The hyperfine ground state of a manganese ion with 37 nuclei

A spin 2, S₁, has H = Σ A S₁·I (model values, MHz) with 1 × ⁵⁵Mn (I = 5/2, A = 60), 4 × ¹⁹F (I = 1/2, A = 24), 4 × ¹⁹F (I = 1/2, A = 15), 4 × ¹⁴N (I = 1, A = 5), 4 × ¹H (I = 1/2, A = 4), 6 × ³⁵Cl (I = 3/2, A = 3), 12 × ³⁵Cl (I = 3/2, A = 1) and 2 × ¹H (I = 1/2, A = −40). Bound the lowest energy E₀.

Bounds are rounded outwards (lower ones down, upper ones up), term by term in the sums for δ. Errors come from the printed bounds.

E₀ is at least the sum of the minima of H's parts, and for spins a ≤ b a dot product lies between −a(b+1) and ab. Nucleus by nucleus, E₀ ≥ −60×2×(5/2 + 1) − 4×24×(1/2)×(2 + 1) − 4×15×(1/2)×(2 + 1) − 4×5×1×(2 + 1) − 4×4×(1/2)×(2 + 1) − 6×3×(3/2)×(2 + 1) − 12×1×(3/2)×(2 + 1) − 2×40×2×(1/2) = −953.

Call the groups' total spins S₂ to S₉. A star of bonds has no sign problem, so by Perron–Frobenius the ground state has each at its largest size, K = 5/2 for S₂, 4×1/2 = 2 for S₃, 4×1/2 = 2 for S₄, 4×1 = 4 for S₅, 4×1/2 = 2 for S₆, 6×3/2 = 9 for S₇, 12×3/2 = 18 for S₈ and 2×1/2 = 1 for S₉. Lieb–Mattis gives its total spin, S = |5/2 + 2 + 2 + 4 + 2 + 9 + 18 − 1 − 2| = 73/2. The collinear state gives E₀ ≤ −2×(60×5/2 + 24×2 + 15×2 + 5×4 + 4×2 + 3×9 + 1×18 + 40×1) = −682, and group by group E₀ ≥ −60×2×(5/2 + 1) − 24×2×(2 + 1) − 15×2×(2 + 1) − 5×2×(4 + 1) − 4×2×(2 + 1) − 3×2×(9 + 1) − 1×2×(18 + 1) − 40×2×1 = −906.

Slice the couplings into nested layers, each with one coupling to a sum of spins S(…):
  36 S₁·S₂ ≥ −36×2×(5/2 + 1) = −252
  9 S₁·S(2,3) ≥ −9×2×(9/2 + 1) = −99
  10 S₁·S(2,3,4) ≥ −10×2×(13/2 + 1) = −150
  S₁·S(2,3,4,5) ≥ −1×2×(21/2 + 1) = −23
  S₁·S(2…6) ≥ −1×2×(25/2 + 1) = −27
  2 S₁·S(2…7) ≥ −2×2×(43/2 + 1) = −90
  S₁·S(2…8) ≥ −1×2×(79/2 + 1) = −81
  −40 S₁·S₉ ≥ −40×2×1 = −80
So E₀ ≥ −802.

The negative couplings give at least −80, and the positive ones can be treated better. Split S₁ into 4 spins 1/2, and minimize each alone. For spin 1/2 and A > 0 the ground state has every group up and the central spin down, mixed with single flip-flops. Its energy is −ΣAK/2 − δ, where the secular equation reads δ = Σ A²K/(2ΣAK + 2δ − A). Here 2ΣAK = 602 and A²K = 60²×5/2 = 9000, 24²×2 = 1152, 15²×2 = 450, 5²×4 = 100, 4²×2 = 32, 3²×9 = 81, 1²×18 = 18. The right side falls with δ, so upper and lower bounds alternate, starting from half the largest A:
  δ ≤ 30 gives δ ≥ 9000/602 + 1152/638 + 450/647 + 100/657 + 32/658 + 81/659 + 18/661 ≥ 14.95 + 1.8 + 0.69 + 0.15 + 0.04 + 0.12 + 0.02 = 17.77
  δ ≥ 17.77 gives δ ≤ 9000/577.54 + 1152/613.54 + 450/622.54 + 100/632.54 + 32/633.54 + 81/634.54 + 18/636.54 ≤ 15.59 + 1.88 + 0.73 + 0.16 + 0.06 + 0.13 + 0.03 = 18.58
  δ ≤ 18.58 gives δ ≥ 9000/579.16 + 1152/615.16 + 450/624.16 + 100/634.16 + 32/635.16 + 81/636.16 + 18/638.16 ≥ 15.539 + 1.872 + 0.72 + 0.157 + 0.05 + 0.127 + 0.028 = 18.493
  δ ≥ 18.493 gives δ ≤ 9000/578.986 + 1152/614.986 + 450/623.986 + 100/633.986 + 32/634.986 + 81/635.986 + 18/637.986 ≤ 15.545 + 1.874 + 0.722 + 0.158 + 0.051 + 0.128 + 0.029 = 18.507
So E₀ ≥ −80 − 4×(602/4 + 18.507) = −756.028.

From above, couple spins of sizes a and b to c (a ⊗ b → c), step by step. In a coupled state Sᵢ acts as gᵢS(X) (projection theorem), with g = 1 at first. Joining X to Y adds the energy G times the product S(X)·S(Y), where G = Σ A gᵢgⱼ over the bonds between them:
  Align S(1,9) to 3: g = 1/3 for spin 1 and 2/3 for spin 2, inner bonds −40×2 = −80.
  Align S(2,3,4) to 13/2: g = 4/13 for spin 2 and 5/13 for spin 5/2.
  Align S(5,6,7,8) to 33: g = 2/33 for spin 2, 4/33 for spin 4, 3/11 for spin 9 and 6/11 for spin 18.
  S(1,9) with S(2,3,4), 3 ⊗ 13/2 → 7/2: product (15.75 − 12 − 48.75)/2 = −22.5, G = 60×(5/13)×(2/3) + 24×(4/13)×(2/3) + 15×(4/13)×(2/3) = 304/13, energy −6840/13; g scales by (12 − 22.5)/15.75 = −2/3 and 5/3.
  S(1,2,3,4,9) with S(5,6,7,8), 7/2 ⊗ 33 → 73/2: product (1368.75 − 15.75 − 1122)/2 = 115.5, G = 5×(−4/9)×(4/33) + 4×(−4/9)×(2/33) + 3×(−4/9)×(3/11) + 1×(−4/9)×(6/11) = −292/297, energy −1022/9.
So E₀ ≤ −80 − 6840/13 − 1022/9 < −719.70, with S = 73/2.

Diagonalizing 2801 states certifies −746.58 ≤ E₀ ≤ −746.57 MHz. Measured from the upper end, and relative to the 64.57 that it gains below the collinear state, the errors are 320% for nuclei, 247% for groups, 86% for layers, 15% for δ and 42% for the coupled state. At total Sᶻ = 73/2, ⟨Sᶻ⟩ ≈ −1.769 for S₁, 2.294 for S₂, 1.949 for S₃, 1.975 for S₄, 3.992 for S₅, 1.997 for S₆, 8.993 for S₇, 17.998 for S₈ and −0.930 for S₉, which add up to it apart from rounding.